Two unequal rooms joined by three doors

The hard box 0 < x < 7, 0 < y < 6 has a thin hard wall at x = 4, open for 0 < y < 1, 2 < y < 3 and 5 < y < 6. Bound the lowest levels of the continuum −∇².

Bounds, including those on the lowest level's shift, are rounded outwards (lower ones down, upper ones up). Gaps, percentages and the shift come from the printed numbers.

Without the wall, the first levels are 85π²/1764 = 0.4756 and 193π²/1764 = 1.080. With the doors shut, the first is 13π²/144 = 0.891006. At energy E, the mode sin qy with q = mπ/6 has κ = √(q² − E), and with unit value at the wall and zero at both ends, its slope drops there by D = κ(coth 4κ + coth 3κ).

Weinstein's method lowers the levels by relaxing ψ = 0 on the wall to the single condition ∫gψ dy = 0. Take g = 5 on (1, 1.25), 4 on (1.25, 1.75), 10 on (1.75, 2), 12 on (3, 3.25), 4 on (3.25, 4.75) and 4 on (4.75, 5), so that G = ∫g sin qy dy = [5 cos(q) − cos(5q/4) + 6 cos(7q/4) − 10 cos(2q) + 12 cos(3q) − 8 cos(13q/4) − 4 cos(5q)]/q. At E = 0.862:

m | κ | D | G | G²/D ≤
1 | 0.7667i | −10.92 | 12.792 | −14.98
2 | 0.4844 | 1.045 | −0.558 | 0.30
3 | 1.267 | 2.535 | 1.132 | 0.51
4 | 1.8774 | 3.755 | 2.503 | 1.67
5 | 2.448 | 4.896 | −2.947 | 1.78
6 | 3.0013 | 6.003 | −3.945 | 2.60
7 | 3.5456 | 7.091 | −3.564 | 1.80
8 | 4.0846 | 8.169 | 3.581 | 1.57
9 | 4.620 | 9.240 | 3.007 | 0.98
10 | 5.153 | 10.31 | −2.137 | 0.45

The later terms add at most 3.20, for a total of at most −0.12. A negative total means that the constraint removes the one level below E, so λ₁ ≥ 0.862. From above, let ψ solve −∇²ψ = Eψ in each room. Across the doors it is piecewise linear, with 0 at the ends and 1 at 0.5, 6 at 2.5 and 1 at 5.5. Its transform is F = [4 sin(q/2) − 2 sin(q) − 12 sin(2q) + 24 sin(5q/2) − 12 sin(3q) − 2 sin(5q) + 4 sin(11q/2)]/q². At E = 0.875:

m | κ | D | F | F²D ≤
1 | 0.77514i | −19.61 | 3.1386 | −193.1
2 | 0.4708 | 1.023 | 1.466 | 2.2
3 | 1.262 | 2.525 | −1.343 | 4.6
4 | 1.874 | 3.748 | −2.369 | 21.1
5 | 2.445 | 4.890 | 1.507 | 11.2
6 | 2.999 | 5.998 | 2.432 | 35.5
7 | 3.544 | 7.088 | 1.306 | 12.1
8 | 4.083 | 8.166 | −1.777 | 25.8
9 | 4.6186 | 9.237 | −0.870 | 7.0
10 | 5.152 | 10.30 | 0.817 | 6.9

The later terms add at most 55.7, for a total of at most −11. This has the sign of ∫|∇ψ|² − Eψ², so λ₁ ≤ 0.875. With several functions of each kind the sums become matrices, whose negative eigenvalues count the levels. The first row below starts afresh, with a constant g on each piece of wall and a single hat function in each door, and later rows subdivide these, most finely near the wall's tips.

functions g, ψ | λ₁ | λ₂ | λ₃ | λ₄ | λ₁'s gap/shift | time
2, 3 | 0.847 to 0.874 | 1.277 to 1.332 | 1.670 to 1.703 | 2.079 to 2.167 | 108% | 90 ms
10, 7 | 0.8629 to 0.8696 | 1.310 to 1.324 | 1.694 to 1.699 | 2.147 to 2.159 | 27% | 0.1 s
18, 17 | 0.8651 to 0.8669 | 1.314 to 1.318 | 1.695 to 1.697 | 2.150 to 2.154 | 7.2% | 0.3 s
38, 41 | 0.86592 to 0.86606 | 1.315 to 1.317 | 1.696 to 1.697 | 2.151 to 2.153 | 0.56% | 0.6 s

The shift of λ₁ from the shut room is 0.02494 to 0.02509, and the table divides by the first. That is 6.0% of what removing the wall would give, with 50% of it open.